Anticommutation bounds for the Kitaev model in a field on a cube

With Pauli matrices X, Y, Z on 8 sites, H is the sum of
XᵢXⱼ on i–j = 1–2, 3–8, 4–5, 6–7
3YᵢYⱼ on i–j = 1–6, 2–7, 3–4, 5–8
3ZᵢZⱼ on i–j = 1–4, 2–3, 5–6, 7–8
−2Zᵢ on every site
Bound its lowest eigenvalue E₀.

Bounds, including those on the stars' eigenvalues, are rounded outwards (lower ones down, upper ones up). Percentages come from the printed bounds.

The 20 terms alone give E₀ ≥ −4×1 − 8×3 − 8×2 = −44. If strings P anticommute in pairs, (Σ cP)² = Σ c². Split H into such groups, and add up their minima:
  X₁X₂ + 3Y₂Y₇ + 3Z₂Z₃ ≥ −√19
  X₃X₈ + 3Y₅Y₈ + 3Z₇Z₈ ≥ −√19
  X₄X₅ + 3Y₃Y₄ + 3Z₁Z₄ ≥ −√19
  X₆X₇ + 3Y₁Y₆ + 3Z₅Z₆ ≥ −√19
  the 8 terms left, one by one, ≥ −16
So E₀ ≥ −4×√19 − 8×2 ≥ −33.436.

Halving some terms between two groups does better:
  0.5X₁X₂ + 1.5Y₂Y₇ + 3Z₂Z₃ ≥ −√11.5
  0.5X₁X₂ + 1.5Y₂Y₇ − 2Z₂ ≥ −√6.5
  0.5X₃X₈ + 1.5Y₃Y₄ − 2Z₃ ≥ −√6.5
  0.5X₃X₈ + 1.5Y₅Y₈ + 3Z₇Z₈ ≥ −√11.5
  0.5X₄X₅ + 1.5Y₃Y₄ + 3Z₁Z₄ ≥ −√11.5
  0.5X₄X₅ + 1.5Y₅Y₈ − 2Z₅ ≥ −√6.5
  0.5X₆X₇ + 1.5Y₁Y₆ + 3Z₅Z₆ ≥ −√11.5
  0.5X₆X₇ + 1.5Y₁Y₆ − 2Z₆ ≥ −√6.5
  the 4 terms left, one by one, ≥ −8
So E₀ ≥ −4×√11.5 − 4×√6.5 − 4×2 ≥ −31.763.

Or split H into stars, each with the field on a site and half of each of its bonds. Their lowest eigenvalues are at least −3.841 for {1…8}, so E₀ ≥ −30.728.

From above, take a stabilizer state with Z₃ = Z₄ = Z₅ = Z₈ = +1 and Y₁Y₆ = Y₂Y₇ = −1. The other 14 terms average 0, as each anticommutes with one of these (X₁X₂ with Y₁Y₆, X₃X₈ with Z₃, X₄X₅ with Z₄, X₆X₇ with Y₁Y₆, Y₃Y₄ with Z₃, Y₅Y₈ with Z₅, Z₁Z₄ with Y₁Y₆, Z₂Z₃ with Y₂Y₇, …). So E₀ ≤ −2×3 − 4×2 = −14.

Diagonalization certifies −18.41144 ≤ E₀ ≤ −18.41143. Relative to that upper bound, the groups are 73% off, the stars 67% and the stabilizer state 24%. A moment bound minimizes ⟨H⟩ requiring only ⟨O†O⟩ ≥ 0, for O in the span of 1 and:
  the 24 single Paulis (13 moments after symmetry): E₀ ≥ −28.785, 56% off
  the 20 terms, knowing only which anticommute (Lovász): E₀ ≥ −30.725, 67% off
  the terms, with their true products (28 moments): E₀ ≥ −19.807, 7.6% off
  + all strings on a site or bond (109 moments): E₀ ≥ −18.816, 2.2% off
  + products of touching terms (154 moments, 0.1 s): E₀ ≥ −18.535, 0.67% off
  + products of any two terms (371 moments, 2 s): E₀ ≥ −18.41144, <0.001% off

Uncertified means of each type of term:
term | Lovász | last relaxation | a ground state
XX | −0.130 | −0.336 | −0.336
YY | −0.391 | −0.722 | −0.722
ZZ | −0.911 | −0.381 | −0.381
Z | 0.911 | 0.240 | 0.240